Weighted clusters for a compass–Heisenberg-type model on the face-centred cubic lattice, K = (−1, −1), J = −0.1

Spins 1/2 with Pauli matrices σ = (X, Y, Z) sit on the infinite face-centred cubic lattice. Its 3D cell has one site (A), and A(1,0,0) is A shifted by (1,0,0) cells. Each cell's six bonds form two symmetry classes:
class 1, K₁ = −1: x-bonds A–A(1,0,0), A–A(0,1,0), A–A(1,0,1), A–A(0,1,1) (making a connected net)
class 2, K₂ = −1: y-bonds A–A(0,0,1), A–A(1,−1,0) (making sheets)
H = Σ K σᵞᵢσᵞⱼ + J Σ σᵢ·σⱼ counts each bond once, with J = −0.1. Here γ is the bond's own axis. Bound the ground-state energy per site, e.

Bounds are rounded outwards (lower ones down, upper ones up). Gaps and percentages come from the printed numbers.

Let k₁, k₂ be the means of ⟨σᵞσᵞ⟩ over each class and c₁, c₂ those of ⟨σ·σ⟩ over each class. Then e = −4k₁ − 2k₂ − 0.4 c₁ − 0.2 c₂. One bond is diagonal in Bell states, with levels 1.3, 0.9, −1.1, −1.1. Term by term, e ≥ −6 × 1.1 = −6.6000.

Any state bounds e from above. These repeat a unit along the given cell vectors, perhaps with commuting or disjoint gates on top, so that interval arithmetic can evaluate them on the infinite lattice.
optimized unit | repeated by | e ≤
one unentangled spin | (1,0,0) (0,1,0) (0,0,1) | −4.6 + 10⁻⁶
one spin with 6 commuting gates exp(−iθSᶻSᶻ), one a bond, in local axes | (1,0,0) (0,1,0) (0,0,1) | −4.6547
one 16-site cluster | (2,1,1) (2,−2,0) (1,0,3) | −4.6277
one 16-site cluster joined by four 4-site gates | (2,1,1) (2,−2,0) (1,0,3) | −4.6386

For Anderson's cluster bound, spread one cell's total couplings, −4 for k₁, −2 for k₂, −0.4 for c₁ and −0.2 for c₂, over the matching terms in a cluster, to make an operator W. Averaged over its symmetry copies, ⟨W⟩ = e in the ground state, so e ≥ λ for its lowest eigenvalue λ. The weights can be tuned, and other terms added with weights that cancel over equivalent places, since neither changes that average. These are six of 50 clusters tried with tuned weights, each the best trade-off of bound and simplicity in its size range, except V, picked as a weaker contrast:
I, a triangle with two of its 22 neighbours: A, A(0,−1,0), A(0,0,1), A(0,−1,1), A(0,−1,−1)
II, a triangle with four of its 22 neighbours: A, A(0,−1,0), A(0,0,1), A(−1,0,0), A(1,−2,0), A(1,−1,0), A(1,−1,1)
III, A with eight of its twelve neighbours: A, A(−1,0,0), A(0,−1,0), A(−1,0,−1), A(0,−1,−1), A(0,0,−1), A(1,−1,0), A(0,0,1), A(−1,1,0)
IV, A with ten of its twelve neighbours: A, A(−1,0,0), A(0,−1,0), A(−1,0,−1), A(0,−1,−1), A(0,0,−1), A(1,−1,0), A(0,0,1), A(−1,1,0), A(0,1,0), A(1,0,1)
V, A with eight of its twelve neighbours and two further sites: A, A(1,0,0), A(−1,0,0), A(0,1,0), A(0,−1,0), A(1,0,1), A(−1,0,−1), A(0,1,1), A(0,−1,−1), A(1,1,1), A(−1,−1,−1)
VI, a class-2 square with ten of its 26 neighbours: A, A(0,0,1), A(1,−1,1), A(1,−1,0), A(0,−1,0), A(1,0,1), A(1,0,0), A(−1,0,0), A(0,1,1), A(0,−1,1), A(0,−1,−1), A(1,−2,0), A(1,0,2), A(2,−1,1)

The table has certified lower bounds on e, with the number of free weights in brackets. The gap is from a row's best bound to the best trial state's energy, relative to that energy's magnitude, 4.6547.
cluster | sites | bonds by class | equal weights | tuned weights | added pair terms | added four-site terms | gap | seconds
I | 5 | 4+3 | −4.7997 | −4.7864 (4) | −4.7456 (8) | −4.7425 (14) | 1.9% | 0.2
II | 7 | 8+6 | −4.7414 | −4.7241 (6) | −4.7227 (12) | −4.7223 (33) | 1.5% | 0.6
III | 9 | 12+8 | −4.7168 | −4.6888 (4) | −4.6715 (11) | −4.6708 (83) | 0.35% | 4
IV | 11 | 18+8 | −4.7476 | −4.6876 (12) | −4.6704 (42) | not run | 0.34% | 11
V | 11 | 16+8 | −4.8420 | −4.8415 (2) | −4.7231 (7) | −4.7229 (34) | 1.5% | 3
VI | 14 | 24+12 | −4.7282 | −4.6868 (4) | −4.6708 (14) | not run | 0.35% | 24
On IV, tuned weights close 65% of the gap from −4.7476 and added pair terms 19%. The 9 sites of III beat the 11 of V by 0.0521.

Number the sites of III from 1 to 9. Each row's terms share its weight evenly.
for | terms | equal weight | mean in a ground state of that W | tuned weight
k₁ | 1–2, 1–3, 1–4, 1–5 | −4/3 | 0.958 | −3.4
k₁ | 2–8, 2–9, 3–7, 3–8, 4–6, 4–9, 5–6, 5–7 | −8/3 | 0.977 | −0.6
k₂ | 1–6, 1–7, 1–8, 1–9 | −1 | 0.121 | −1.2
k₂ | 2–3, 2–4, 3–5, 4–5 | −1 | 0.123 | −0.8
c₁ | 1–2, 1–3, 1–4, 1–5 | −2/15 | 0.967 | −0.3
c₁ | 2–8, 2–9, 3–7, 3–8, 4–6, 4–9, 5–6, 5–7 | −4/15 | 0.983 | −0.1
c₂ | 1–6, 1–7, 1–8, 1–9 | −0.1 | 0.987 | 0.4
c₂ | 2–3, 2–4, 3–5, 4–5 | −0.1 | 0.993 | −0.6
Equal weights let k₁ be 0.958 on 1–2 but 0.977 on the equivalent 2–8. Tuning gives these two terms the weights −0.85 and −0.075, and both means become 0.975 in a mixture of the tuned W's lowest states. With these rounded weights, interval Cholesky factorization proves W ≥ −4.6889, so e ≥ −4.6889. The table's −4.6888 comes from a separate certificate, with the weights tuned to seven decimals.

That optimum still tells apart operators that the lattice makes equivalent. Added terms equalize the set below, the best of up to four tried, using one of the seven further free weights.
added terms | mean beforehand | weight
Z₁Z₇, Z₁Z₈, Z₁Z₆, Z₁Z₉ | −0.078 | 1.9
Z₂Z₃, Z₂Z₄, Z₄Z₅, Z₃Z₅ | −0.091 | −1.9
The eight earlier weights are now −4.8, 0.8, 0.2, −2.2, −0.7, 0.3, −2.1, 1.9. With this rounding, W ≥ −4.6720, so e ≥ −4.6720, a gain of 0.0169. The table's −4.6715 comes from a separate certificate, with all eleven free weights tuned to seven decimals.

The best lower bound is the table's entry for IV with added pair terms, whose certificate isn't printed. So −4.6704 ≤ e ≤ −4.6547, which is 0.0547 to 0.0704 below the unentangled state's −4.6. Diagonalizing 15 sites with periods (2,1,1) (2,−2,1) (1,−2,−2) gives an uncertified −4.6641.
uncertified mean | optimum of cluster IV | best trial state | difference × coefficient in e
k₁ | 0.9795 | 0.9880 | −0.0340
k₂ | 0.0793 | 0.0545 | 0.0496
c₁ | 0.9844 | 0.9884 | −0.0016
c₂ | 0.9998 | 0.9910 | 0.0018
The last column adds up to 0.0158, which differs from cluster IV's gap of 0.0157 owing to rounding.

Retuning cluster IV, without added terms, at other values of J gives these bounds, beside its uncertified means:
J | e ≥ | k₁ | k₂ | c₁ | c₂
−0.7 | −8.2655 | 0.98 | 0.07 | 1.00 | 1.00
−0.5 | −7.0700 | 0.98 | 0.08 | 0.99 | 1.00
−0.3 | −5.8766 | 0.98 | 0.08 | 0.99 | 1.00
0.1 | −3.5153 | 0.96 | 0.13 | 0.94 | 0.99
0.3 | −2.6966 | 0.17 | 0.91 | −0.64 | 0.99
0.7 | −3.4510 | −0.06 | 0.98 | −1.11 | 0.99
Used as a trial state at another J, the original ground state has energy e + (4c₁ + 2c₂)(J + 0.1), which can't be below that row's bound. Since e ≤ −4.6547, J = 0.1 gives 4c₁ + 2c₂ ≥ (−3.5153 + 4.6547)/0.2 ≥ 5.697.